A polyomino of 13 squares in the magnetic field B = 1.5

· ■ ■ · ·
· ■ ■ ■ ■
■ ■ ■ ■ ·
· ■ ■ ■ ·

These unit squares have the origin at the picture's lower left corner. Bound the lowest eigenvalue λ₁ of the continuum (−i∇ − A)², with curl A = B and hard walls.

Bounds, including that on |A|, are rounded outwards (lower ones down, upper ones up). Percentages come from the printed bounds.

The flux is 1.5×13/2π = 3.10 quanta. Take A = B(−0.6y + 1.2, 0.4x − 1).

hull corner | A/B | squared
(4, 0) | (1.2, 0.6) | 1.8
(5, 2) | (0, 1) | 1
(5, 3) | (−0.6, 1) | 1.36
(3, 4) | (−1.2, 0.2) | 1.48
(1, 4) | (−1.2, −0.6) | 1.8
(0, 2) | (0, −1) | 1
(0, 1) | (0.6, −1) | 1.36
(1, 0) | (1.2, −0.6) | 1.8

So |A| ≤ 1.35B, and by the triangle inequality no √λₙ moves faster than 1.35 per unit of B. If the bound so carried for level n exceeds Ritz value n − 1, Lehmann–Goerisch restores tight lower bounds below n. Each step thus spends at least one level. At B = 0, where Lehmann–Goerisch starts the chain from Liu's bound on a higher level, 1.8561 ≤ λ₁ ≤ 1.8563. Each row carries one bound to the next field, checks it against the Ritz value below it, and encloses λ₁ there.

at the old B | new B | carried bound | Ritz | λ₁
λ₂₂ ≥ 27.72 | 0.11 | (√27.72 − 0.1485)² ≥ 26.17 | λ₂₁ ≤ 25.87 | 1.858 to 1.859
λ₂₁ ≥ 25.67 | 0.13 | (√25.67 − 0.027)² ≥ 25.39 | λ₂₀ ≤ 25.27 | 1.858 to 1.860
λ₂₀ ≥ 25.01 | 0.15 | (√25.01 − 0.027)² ≥ 24.74 | λ₁₉ ≤ 24.50 | 1.859 to 1.861
λ₁₈ ≥ 23.99 | 0.36 | (√23.99 − 0.2835)² ≥ 21.29 | λ₁₇ ≤ 21.17 | 1.878 to 1.879
λ₁₆ ≥ 20.82 | 0.49 | (√20.82 − 0.1755)² ≥ 19.24 | λ₁₅ ≤ 19.14 | 1.896 to 1.897
λ₁₄ ≥ 18.75 | 0.59 | (√18.75 − 0.135)² ≥ 17.59 | λ₁₃ ≤ 17.47 | 1.914 to 1.916
λ₁₃ ≥ 17.39 | 0.7 | (√17.39 − 0.1485)² ≥ 16.17 | λ₁₂ ≤ 16.07 | 1.938 to 1.939
λ₁₂ ≥ 15.99 | 0.8 | (√15.99 − 0.135)² ≥ 14.92 | λ₁₁ ≤ 14.82 | 1.963 to 1.964
λ₁₁ ≥ 14.76 | 0.84 | (√14.76 − 0.054)² ≥ 14.34 | λ₁₀ ≤ 14.25 | 1.974 to 1.975
λ₁₀ ≥ 14.17 | 0.98 | (√14.17 − 0.189)² ≥ 12.78 | λ₉ ≤ 12.65 | 2.016 to 2.017
λ₉ ≥ 12.59 | 1.08 | (√12.59 − 0.135)² ≥ 11.65 | λ₈ ≤ 11.49 | 2.050 to 2.051
λ₈ ≥ 11.44 | 1.13 | (√11.44 − 0.0675)² ≥ 10.98 | λ₇ ≤ 10.90 | 2.068 to 2.069
λ₇ ≥ 10.82 | 1.24 | (√10.82 − 0.1485)² ≥ 9.865 | λ₆ ≤ 9.716 | 2.111 to 2.112
λ₆ ≥ 9.646 | 1.45 | (√9.646 − 0.2835)² ≥ 7.965 | λ₅ ≤ 7.927 | 2.202 to 2.203
λ₅ ≥ 7.865 | 1.5 | (√7.865 − 0.0675)² ≥ 7.490 | λ₄ ≤ 6.701 | 2.22592 to 2.22612

After 15 steps with 1766 quintic functions (4.5 s), 2.22592 ≤ λ₁ ≤ 2.22612, a width of 0.054% of the magnetic shift, which is about 2.22612 − 1.8561 = 0.37002. Also 3.644 ≤ λ₂ ≤ 3.645 and 5.427 ≤ λ₃ ≤ 5.429. The Landau bound λ₁ ≥ B reaches 67% of λ₁, and the diamagnetic bound, which is the field-free 1.8561, reaches 83%. Uncertified, the field-free state has the position covariance C ≈ [0.320, −0.032; −0.032, 0.417], so its shift B² det C/tr C ≈ 0.404 in the best linear gauge is 1.09 times the true one.